Classical Heisenberg spins on the simple cubic lattice, with J₁, J₂ and J₃

The infinite simple cubic lattice consists of the integer points (x, y, z), with metric R² = x² + y² + z². Each site has a classical unit vector S in three dimensions, and H = Σ J Sᵢ·Sⱼ, counting each pair once, with couplings labelled by symmetry class.

class | R² | example | pairs per site
1 | 1 | (0,0,0) to (1,0,0) | 3
2 | 2 | (0,0,0) to (1,1,0) | 6
3 | 3 | (0,0,0) to (1,1,1) | 4

Bound the ground-state energy per site, E₀, for (J₁, J₂, J₃) = (5, 4, 4), (−8, 3, 4), (10, −11, −10) and (8, 3, 3).

The Luttinger–Tisza method relaxes |S| = 1 on every site to ⟨|S|²⟩ = 1 on average. The energy is then a quadratic form in Fourier modes, so E₀ ≥ min λ(k), where λ is Λ = ½ Σ J e^(ik·r), summed over the separations r. Here k·r = ux + vy + wz.
Λ = J₁(cos u + cos v + cos w) + 2J₂(cos u cos v + cos u cos w + cos v cos w) + 4J₃ cos u cos v cos w

Symmetric points of the zone give:
k₁ = (0°, 0°, 0°): 3J₁ + 6J₂ + 4J₃
k₂ = (180°, 0°, 0°): J₁ − 2J₂ − 4J₃
k₃ = (180°, 180°, 0°): 4J₃ − J₁ − 2J₂
k₄ = (180°, 180°, 180°): 6J₂ − 3J₁ − 4J₃

For (5, 4, 4), in terms of each class's mean C = ⟨Sᵢ·Sⱼ⟩, the energy per site is E = 15C₁ + 24C₂ + 16C₃ ≥ −55. A squared sum of the spins a, b, c, … of a cluster is never negative, and averaging it over the cluster's symmetry images constrains these means. Brackets give the classes of its pairs.
On the regular tetrahedron a (0,0,0), b (1,1,0), c (1,0,1), d (0,1,1) [all pairs in class 2], ⟨|a + b + c + d|²⟩ = 4 + 12C₂, so L₁ = 1 + 3C₂ ≥ 0.
On the rectangle a (0,0,0), b (1,1,0), c (0,0,1), d (1,1,1) [ac, bd in class 1; ab, cd in 2; ad, bc in 3], ⟨|a + b + c + d|²⟩ = 4 + 4C₁ + 4C₂ + 4C₃, so L₂ = 1 + C₁ + C₂ + C₃ ≥ 0. So E + 19 = 3L₁ + 15L₂ + (1 + C₃) ≥ 0.
In floating point, λ = 55, −19, 3, −7 at the symmetric points. The least found is −19, at k₂.
Collinear spins at azimuth k·r on the site at r, with k = (180°, 0°, 0°), all at polar angle 90° (as whenever none is given), have C = (1/3, −1/3, −1) and E = −19. So E₀ = −19. Relative to the size of the upper bound, the gaps were 189% (bonds) and 0 (squares). The lower bound used only ⟨|S|²⟩ = 1, so it holds for every mode. The uniform mode has eigenvalue 55, so at magnetization M, E ≥ −19 + 74M², and a field h ≥ 148, which adds −hM, saturates the spins.

For (−8, 3, 4), E = −24C₁ + 18C₂ + 16C₃ ≥ −58.
On the square a (0,0,0), b (1,0,0), c (0,1,0), d (1,1,0) [ab, ac, bd, cd in 1; ad, bc in 2], ⟨|a − b − c + d|²⟩ = 4 − 8C₁ + 4C₂, so L₃ = 1 − 2C₁ + C₂ ≥ 0. So E + 30 = 2L₁ + 12L₃ + 16(1 + C₃) ≥ 0.
Here λ = 10, −30, 18, 26 at the symmetric points. The least found is −30, at k₂.
Collinear spins with k = (180°, 0°, 0°) have C = (1/3, −1/3, −1) and E = −30. So E₀ = −30. The gaps were 93% (bonds) and 0 (squares).

For (10, −11, −10), E = 30C₁ − 66C₂ − 40C₃ ≥ −136.
On the sites of L₂, ⟨|b + d − a − c|²⟩ = 4 + 4C₁ − 4C₂ − 4C₃, so L₄ = 1 + C₁ − C₂ − C₃ ≥ 0. So E + 76 = 30L₄ + 36(1 − C₂) + 10(1 − C₃) ≥ 0.
Here λ = −76, 72, −28, −56 at the symmetric points. The least found is −76, at k₁.
Collinear spins with k = (0°, 0°, 0°) have C = (1, 1, 1) and E = −76. So E₀ = −76. The gaps were 79% (bonds) and 0 (squares).

For (8, 3, 3), E = 24C₁ + 18C₂ + 12C₃ ≥ −54.
On the sites of L₃, ⟨|a + b + c + d|²⟩ = 4 + 8C₁ + 4C₂, so L₅ = 1 + 2C₁ + C₂ ≥ 0. So E + 18 = 12L₂ + 6L₅ ≥ 0.
Here λ = 54, −10, −2, −18 at the symmetric points. The least found is −18, at k₄.
Collinear spins with k = (180°, 180°, 180°) have C = (−1, 1, −1) and E = −18. So E₀ = −18. The gaps were 200% (bonds) and 0 (squares).